The third electron miniband of an InAs/InP superlattice with eight layers in 30 nm

At zero in-plane momentum, an electron's envelope u(z) has H = −(d/dz) p (d/dz) + V, with p = (38.1/m) meV nm² for a relative mass m. These model layers repeat without end:

layer | material | d (nm) | V (meV) | m
1 | InP | 2.5 | 600 | 0.08
2 | InAs | 4 | 0 | 0.023
3 | InP | 2 | 600 | 0.08
4 | InAs | 3.5 | 0 | 0.023
5 | InP | 3.5 | 600 | 0.08
6 | InAs | 6 | 0 | 0.023
7 | InP | 2.5 | 600 | 0.08
8 | InAs | 6 | 0 | 0.023

Enclose miniband 3 for all Bloch vectors, in meV.

All bounds are rounded outwards (lower ones down, upper ones up). Widths, gaps and percentages come from the printed bounds.

A free (Neumann) cut lets u jump, so it can only lower the levels. A hard (Dirichlet) one forces u = 0, and can only raise them. Neither leaves any dependence on the Bloch vector. Cutting all eight interfaces leaves boxes with levels V + p(jπ/d)², from j = 0 if free and j = 1 if hard. Here p ≈ 476.3, 1656.5, 476.3, 1656.5, 476.3, 1656.5, 476.3, 1656.5 and pπ²/d² ≈ 752.1, 1022, 1175, 1335, 383.7, 454.1, 752.1, 454.1. Rounded outwards, the free levels start 0, 0, 0, 0 and the hard ones 455, 455, 984, 1022.

Cutting through the middles of layers 1, 3, 5 and 7 leaves four wells.

between layers | lowest free levels ≥ | lowest hard levels ≤
1 and 3 | 157.63, 773.64 | 226.56, 1191.65
3 and 5 | 185.22 | 248.45
5 and 7 | 113.14, 521.25 | 132.13, 637.39
7 and 1 | 109.20, 516.08 | 137.07, 662.49

Sorted, these put miniband 3 in [157.63, 226.56] and miniband 4 above 185.22, which doesn't separate them.

Each level is certified by a count. A layer's solution with end values u and w gives ⟨H − E⟩ = a(u² + w²) − 2buw, where q = √(|E − V|/p), a = pq cot qd and b = pq/sin qd (hyperbolic if E < V). Adding these forms gives an exact Schur complement, a cyclic matrix in which neighbouring interfaces couple by −b (the last by +b if u is antiperiodic). So the levels below E number Σ ⌊qd/π⌋, over layers with E > V, plus that matrix's negative pivots (Wittrick–Williams).

By Floquet theory the bottom of miniband 3 is the third periodic level. At E = 177.61, with p and q unrounded in the later columns:

layer | E − V | q | qd | a | b
1 | −422.39 | 0.9418 | 2.354 | 456.673 | 85.948
2 | 177.61 | 0.3274 | 1.310 | 144.890 | 561.434
3 | −422.39 | 0.9418 | 1.884 | 469.743 | 139.625
4 | 177.61 | 0.3274 | 1.146 | 245.323 | 595.314
5 | −422.39 | 0.9418 | 3.296 | 449.744 | 33.258
6 | 177.61 | 0.3274 | 1.965 | −225.413 | 587.389
7 | −422.39 | 0.9418 | 2.354 | 456.673 | 85.948
8 | 177.61 | 0.3274 | 1.965 | −225.413 | 587.389

From the interface before layer 1, the diagonal is 231.260, 601.563, 614.633, 715.066, 695.067, 224.331, 231.260, 231.260 and the corner entry −587.389. These rounded entries have pivots 231, 570, 61.3, 397, −198, 230, −1269, 2.9, of the same signs as the exact ones, so the count is 0 + 2 = 2 and the bottom is above 177.61.

The top of miniband 3 is the third antiperiodic level. At E = 177.87:

layer | E − V | q | qd | a | b
1 | −422.13 | 0.9415 | 2.354 | 456.5445 | 85.9852
2 | 177.87 | 0.3277 | 1.311 | 144.4392 | 561.7012
3 | −422.13 | 0.9415 | 1.883 | 469.6235 | 139.6667
4 | 177.87 | 0.3277 | 1.147 | 244.9546 | 595.5235
5 | −422.13 | 0.9415 | 3.295 | 449.6077 | 33.2818
6 | 177.87 | 0.3277 | 1.966 | −226.4940 | 588.1709
7 | −422.13 | 0.9415 | 2.354 | 456.5445 | 85.9852
8 | 177.87 | 0.3277 | 1.966 | −226.4940 | 588.1709

From the interface before layer 1, the diagonal is 230.0505, 600.9837, 614.0627, 714.5781, 694.5623, 223.1137, 230.0505, 230.0505 and the corner entry 588.1709. These rounded entries have pivots 230, 569, 59.4, 386, −224, 228, −1287, −0.78, of the same signs as the exact ones, so the count is 0 + 3 = 3 and the top is below 177.87.

Bisecting on the same count gives the levels for each choice of cut:

cut at | bottom ≥ | top ≤ | excess over the last row's width | time
every interface | 0 | 984 | 3.9×10⁵% | –
every barrier | 157.63 | 226.56 | 2.7×10⁴% | 0.6 s
middle of layer 1 only | 167.2 | 185.1 | 7060% | 0.1 s on average
middle of layer 2 only | 169.5 | 213.7 | 1.8×10⁴% | –
middle of layer 3 only | 170.5 | 211.9 | 1.6×10⁴% | –
middle of layer 4 only | 170.5 | 190.1 | 7740% | –
middle of layer 5 only | 176.23 | 178.91 | 972% | –
middle of layer 6 only | 131.7 | 228.8 | 3.9×10⁴% | –
middle of layer 7 only | 177.469 | 178.014 | 118% | –
middle of layer 8 only | 132.3 | 228.6 | 3.8×10⁴% | –
no cut | 177.618 | 177.868 | – | 0.1 s

The free cut in layer 1 loses about 10 at the bottom. Adding γu² just after it and subtracting γu² just before it changes nothing in the uncut crystal, but makes the bound 174.612 at γ = 310, 177.586 at γ = 620 and 142.317 at γ = 1200 meV nm. These γ are chosen from the uncut crystal's edge state, as about half, once and twice its p(du/dz)/u ≈ 615 there.

With no cut, the bottom is also at most 177.619 and the top at least 177.867, so the width lies in [0.248, 0.250]. Miniband 2 ends in [128.754, 128.755], so the gap below lies in [48.863, 48.865]. Miniband 4 starts in [228.964, 228.965], so the gap above lies in [51.096, 51.098].